Classical Heisenberg spins on the maple-leaf lattice, with J₁, J₁′, J₁″, J₂ and J₃

The infinite maple-leaf lattice consists of the integer points (x, y) with x + 3y not divisible by 7, with metric R² = x² + xy + y². Each site has a classical unit vector S in three dimensions, and H = Σ J Sᵢ·Sⱼ, counting each pair once, with couplings labelled by symmetry class.

class | R² | example | pairs per site
1 | 1 | (1,0) to (2,0) | 1
1′ | 1 | (1,0) to (0,1) | 1
1″ | 1 | (0,1) to (1,1) | 1/2
2 | 3 | (−1,0) to (0,1) | 1
3 | 4 | (1,0) to (3,0) | 1

Bound the ground-state energy per site, E₀, for (J₁, J₁′, J₁″, J₂, J₃) = (10, −3, 10, 2, 1), (−8, 4, −1, 5, 5), (−5, −5, 1, −1, −1) and (8, −6, 7, −3, 3).

Decimal bounds are rounded outwards (lower ones down, upper ones up). Gaps come from the printed bounds.

The Luttinger–Tisza method relaxes |S| = 1 on every site to ⟨|S|²⟩ = 1 on average. The energy is then a quadratic form in Fourier modes, so E₀ ≥ min λ(k), where λ is the lowest eigenvalue of Λ = ½ Σ J e^(ik·r), summed over the separations r from one sublattice to another. Here k·r = ux + vy, and the sublattices are those of (0,1), (0,2), (2,0), (2,1), (1,0) and (1,1). The nonzero upper entries are
Λ₁₂ = Λ₅₆ = (1/2)J₁ e^(iv) + (1/2)J₂ e^(i(−u−v))
Λ₁₃ = Λ₄₆ = (1/2)J₁′ e^(−iu) + (1/2)J₃ e^(2iv)
Λ₁₄ = Λ₃₆ = (1/2)J₁ e^(i(−u+v)) + (1/2)J₂ e^(i(u−2v))
Λ₁₅ = Λ₂₆ = (1/2)J₁′ e^(i(u−v)) + (1/2)J₃ e^(−2iu)
Λ₁₆ = (1/2)J₁″ e^(iu)
Λ₂₃ = Λ₄₅ = (1/2)J₁′ e^(iv) + (1/2)J₃ e^(i(2u−2v))
Λ₂₄ = Λ₃₅ = (1/2)J₁ e^(−iu) + (1/2)J₂ e^(i(2u−v))
Λ₂₅ = (1/2)J₁″ e^(i(−u+v))
Λ₃₄ = (1/2)J₁″ e^(iv)

Symmetric points of the zone, with some exact eigenvalues, are:
k₁ = (0°, 0°): (J₁″ − J₁ − J₁′ − J₂ − J₃)/2 (×2), (2J₁ − 2J₁′ − J₁″ + 2J₂ − 2J₃)/2, (J₁′ + J₃ − J₁ − J₁″ − J₂)/2 (×2), (2J₁ + 2J₁′ + J₁″ + 2J₂ + 2J₃)/2
k₂ = (51.4°, −25.7°)
k₃ = (85.7°, 17.1°)

For (10, −3, 10, 2, 1), in terms of each class's mean C = ⟨Sᵢ·Sⱼ⟩, the energy per site is E = 10C₁ − 3C₁′ + 5C₁″ + 2C₂ + C₃ ≥ −21. A squared sum of the spins a, b, c, … of a cluster is never negative, and averaging it over the cluster's symmetry images constrains these means. Brackets give the classes of its pairs. Elaborate squares can do better than simple ones, but are listed only where they match the best bound from λ.
On the equilateral triangle a (1,0), b (2,0), c (1,1) [all pairs in class 1], ⟨|a + b + c|²⟩ = 3 + 6C₁, so L₁ = 1 + 2C₁ ≥ 0.
On the 4-site cluster a (1,−1), b (1,0), c (0,1), d (1,1) [bd in class 1; ab, bc in 1′; cd in 1″; ac in 2; ad in 3], L₂ = ⟨|a − b + 2c + d|²⟩ = 7 − 2C₁ − 6C₁′ + 4C₁″ + 4C₂ + 2C₃ ≥ 0. So E + 12 = (11/2)L₁ + (1/2)L₂ + 3(1 + C₁″) ≥ 0.
In floating point, λ = −12, −11.0394, −10.9373 at the symmetric points. The least found is −12, at k₁.
Coplanar spins at azimuth k·r + φ on the site at r (one φ for each sublattice), with k = (0°, 0°), φ = (0°, 120°, 60°, −120°, −60°, 180°), all at polar angle 90° (as whenever none is given), have C = (−1/2, 1/2, −1, −1/2, 1/2) and E = −12. So E₀ = −12. Relative to the size of the upper bound, the gaps were 75% (bonds) and 0 (squares). The lower bound used only ⟨|S|²⟩ = 1, so it holds for every mode. The uniform mode has eigenvalue 15, so at magnetization M, E ≥ −12 + 27M², and a field h ≥ 54, which adds −hM, saturates the spins.

For (−8, 4, −1, 5, 5), E = −8C₁ + 4C₁′ − (1/2)C₁″ + 5C₂ + 5C₃ ≥ −45/2.
On (1,0), (−1,1), (0,1) [ac, bc in 1′; ab in 2], L₃ = ⟨|a + b + c|²⟩ = 3 + 4C₁′ + 2C₂ ≥ 0.
On the sites of L₂, L₄ = ⟨|a + 2b + c − d|²⟩ = 7 − 4C₁ + 8C₁′ − 2C₁″ + 2C₂ − 2C₃ ≥ 0.
On (1,−1), (−1,0), (0,1) [all pairs in class 2], ⟨|a + b + c|²⟩ = 3 + 6C₂, so L₅ = 1 + 2C₂ ≥ 0.
On (1,0), (2,0), (3,0) [ab in 1; bc in 1′; ac in 3], ⟨|2a − b + c|²⟩ = 6 − 4C₁ − 2C₁′ + 4C₃, so L₆ = 3 − 2C₁ − C₁′ + 2C₃ ≥ 0. So E + 129/8 = (19/16)L₃ + (1/4)L₄ + (17/16)L₅ + (11/4)L₆ + (3/2)(1 − C₁) ≥ 0.
Here λ = −23/2, −13.3317, −11.0574 at the symmetric points. The least found is −13.9760, at k = (26.2°, −23.4°). A grid of N steps along each reciprocal period misses at most B(2π/N)²/8, where B sums bounds on Λ's second derivatives in those phases. With B = 530/49, the grids N = 8, 64, 8192 (refined only where needed, in interval arithmetic) have the least λ = −13.9515, −13.9758, −13.9760, and so prove E₀ ≥ −14.79, −13.989, −13.9761, in 0.3 s. The eigenvector there would need |S|² = (1.089, 0.695, 1.216, 1.216, 0.695, 1.089) on the sublattices.
Coplanar spins with k = (46.8°, 15.5°), φ = (0°, −13.4°, 151.1°, 62.5°, −133°, −146.4°) have C = (0.90949, −0.48326, −0.24995, −0.14967, −0.78905) and E ≤ −13.7775. Noncoplanar spins, optimized in the 36-site cell with periods (5,−4), (3,6) (directions not listed), have C = (0.90376, −0.51795, −0.26469, −0.16485, −0.75736) and E ≤ −13.7805. So −13.9761 ≤ E₀ ≤ −13.7805. The gaps were 63% (bonds), 17% (squares) and 1.4% (Luttinger–Tisza).

For (−5, −5, 1, −1, −1), E = −5C₁ − 5C₁′ + (1/2)C₁″ − C₂ − C₃ ≥ −25/2.
On (0,1), (1,1), (0,3) [ab in 1″; bc in 2; ac in 3], ⟨|a + b − 2c|²⟩ = 6 + 2C₁″ − 4C₂ − 4C₃, so L₇ = 3 + C₁″ − 2C₂ − 2C₃ ≥ 0. So E + 23/2 = (1/2)L₇ + 5(1 − C₁) + 5(1 − C₁′) ≥ 0.
Here λ = −23/2, −6.7498, −5.0873 at the symmetric points. The least found is −23/2, at k₁.
Collinear spins with k = (0°, 0°), φ = (0°, 0°, 0°, 0°, 0°, 0°) have C = (1, 1, 1, 1, 1) and E = −23/2. So E₀ = −23/2. The gaps were 8.7% (bonds) and 0 (squares).

For (8, −6, 7, −3, 3), E = 8C₁ − 6C₁′ + (7/2)C₁″ − 3C₂ + 3C₃ ≥ −47/2.
On the sites of L₆, ⟨|a − b + 2c|²⟩ = 6 − 2C₁ − 4C₁′ + 4C₃, so L₈ = 3 − C₁ − 2C₁′ + 2C₃ ≥ 0.
On (1,0), (0,1), (1,1) [ac in 1; ab in 1′; bc in 1″], ⟨|2b + c − a|²⟩ = 6 − 2C₁ − 4C₁′ + 4C₁″, so L₉ = 3 − C₁ − 2C₁′ + 2C₁″ ≥ 0. So E + 18 = (11/2)L₁ + (3/2)L₈ + (3/2)L₉ + (1/2)(1 + C₁″) + 3(1 − C₂) ≥ 0.
Here λ = −15/2, −15.6760, −17.8282 at the symmetric points. The least found is −17.8282, at k₃. With B = 397/49, the grids N = 8, 64, 8192 have the least λ = −17.5695, −17.8239, −17.8282, and so prove E₀ ≥ −18.20, −17.8337, −17.8283.
Coplanar spins with k = (85.7°, 17.1°), φ = (0°, 102.9°, 117°, −51.4°, −37.2°, 65.6°) have C = (−0.5000, 0.8545, −0.8771, 1.0000, −0.8771) and E ≤ −17.8281. So −17.8283 ≤ E₀ ≤ −17.8281. The gaps were 32% (bonds), 0.96% (squares) and 0.0011% (Luttinger–Tisza, all from the grid and rounding).